O(3) quantum rotors on the kagome lattice

Each site of the infinite kagome lattice (corner-sharing triangles) has a unit vector n with 3 components, whose squared angular momentum L² has levels l(l + 1). A site has 4 neighbours.
H = ½ Σ L_i² − (3/2) Σ_⟨ij⟩ n_i·n_j.
Bound the ground-state energy per site, e.

Bounds are rounded outwards (lower ones down, upper ones up). Gaps come from the printed bounds.

Write the coupling as −3n·γn, where the matrix γ has 1/4 on bonds. Then −1 ≤ γ ≤ 1, and dropping L² gives e ≥ −3. Next give each bond the share |γ_ij| of its ends' kinetic energy. Its ground state is rotation invariant, and there it is |γ_ij| times the pendulum L² − 6 cos θ, with cos θ = n_i·n_j, which is tridiagonal on the zonal harmonics C_l, since cos θ C_l = ((l + 1)C_(l+1) + l C_(l−1))/(2l + 1). Its off-diagonal entries are negative, so putting any positive numbers in place of the C_l bounds it by the least ratio of a row's value to its C_l. Successive ratios C_l/C_(l−1) = 0.51, 0.285, 0.177, 0.136, 1, 1, … give at least −3.062. The shares add up to ½ per site, so e ≥ −1.531.

Completing a square gives L_i² ≥ div F_i − F_i² for any tangent field F_i. For a matrix B = b(γ), let F_i be the part of (Bn)_i tangent to the sphere, and s = n_i·(Bn)_i. Then L_i² ≥ 2(B_ii − s) + s² − (Bn)_i², and s² − 2s ≥ −1. What is left of H is a quadratic form in unit vectors, which its extreme eigenvalue bounds, so
e ≥ tr b − 1/2 − ½ max(b² + 6γ),
with the trace taken per site and the maximum over −1 ≤ γ ≤ 1. Closed walks give tr γ² = 4/4² = 1/4, tr γ³ = 4/4³ = 1/16, tr γ⁴ = 28/4⁴, tr γ⁵ = 60/4⁵ and tr γ⁶ = 264/4⁶, while tr γ = 0.
b = 2.04 − 1.47γ has tr b = 2.04 and b² + 6γ = 4.1616 + 0.0024γ + 2.1609γ² ≤ 6.325, so e ≥ −1.623.
b = 2.43 − 1.46γ − 0.71γ² has tr b = 2.2525 and b² + 6γ = 5.9049 − 1.0956γ − 1.319γ² + 2.0732γ³ + 0.5041γ⁴ ≤ 6.068, so e ≥ −1.282.
b = 2.46 − 1.26γ − 0.6γ² − 0.35γ³ has tr b ≈ 2.28813 and b² + 6γ = 6.0516 − 0.1992γ − 1.3644γ² − 0.21γ³ + 1.242γ⁴ + 0.42γ⁵ + 0.1225γ⁶ ≤ 6.063, so e ≥ −1.244.
The spherical model's b = √(6 − 6γ) has tr b ≥ 2.3354 by Gauss quadrature, so e ≥ −1.165, which is the spin-wave energy less 1/2, but for rounding and the error of that quadrature.

From above, independent rotors with |ψ|² = exp(κ cos θ) have ⟨cos θ⟩ = m(κ) = coth κ − 1/κ and energy ¼κm − 3m². At κ = 4.3, m = 0.7678 and e ≤ −0.943. The bound from a Jastrow state, |ψ|² = exp(−0.57 × potential energy), is only −0.380.

The table collects the lower bounds, by the degree of b. Gaps to −0.943 are relative to the best trial state's |e|, 0.943.
method | e ≥ | gap | seconds
single bonds | −1.531 | 62% | –
degree 1 | −1.623 | 72% | 0.006
degree 2 | −1.282 | 36% | 0.02
degree 3 | −1.244 | 32% | 0.008
degree 5 | −1.187 | 26% | 0.02
degree 8 | −1.171 | 24% | 0.08
square root | −1.165 | 24% | 0.08
So −1.165 ≤ e ≤ −0.943. Second-order perturbation theory gives −(2 × 9/4)/6 ≈ −0.750, above a trial state. Spin waves give −3 + 2.336 ≈ −0.66, above a trial state.

With the coupling scaled, and the better lower bound's gap relative to the size of the upper bound:
factor | e ≥ (bonds) | e ≥ (square root) | e ≤ | state | gap
1/8 | −0.0455 | −0.0192 | −0.0113 | Jastrow | 70%
1/4 | −0.169 | −0.082 | −0.041 | Jastrow | 100%
1/2 | −0.548 | −0.349 | −0.181 | product | 93%
2 | −3.812 | −3.198 | −2.921 | product | 9.5%
4 | −8.80 | −7.83 | −7.48 | product | 4.7%
16 | −41.36 | −39.16 | −38.58 | product | 1.5%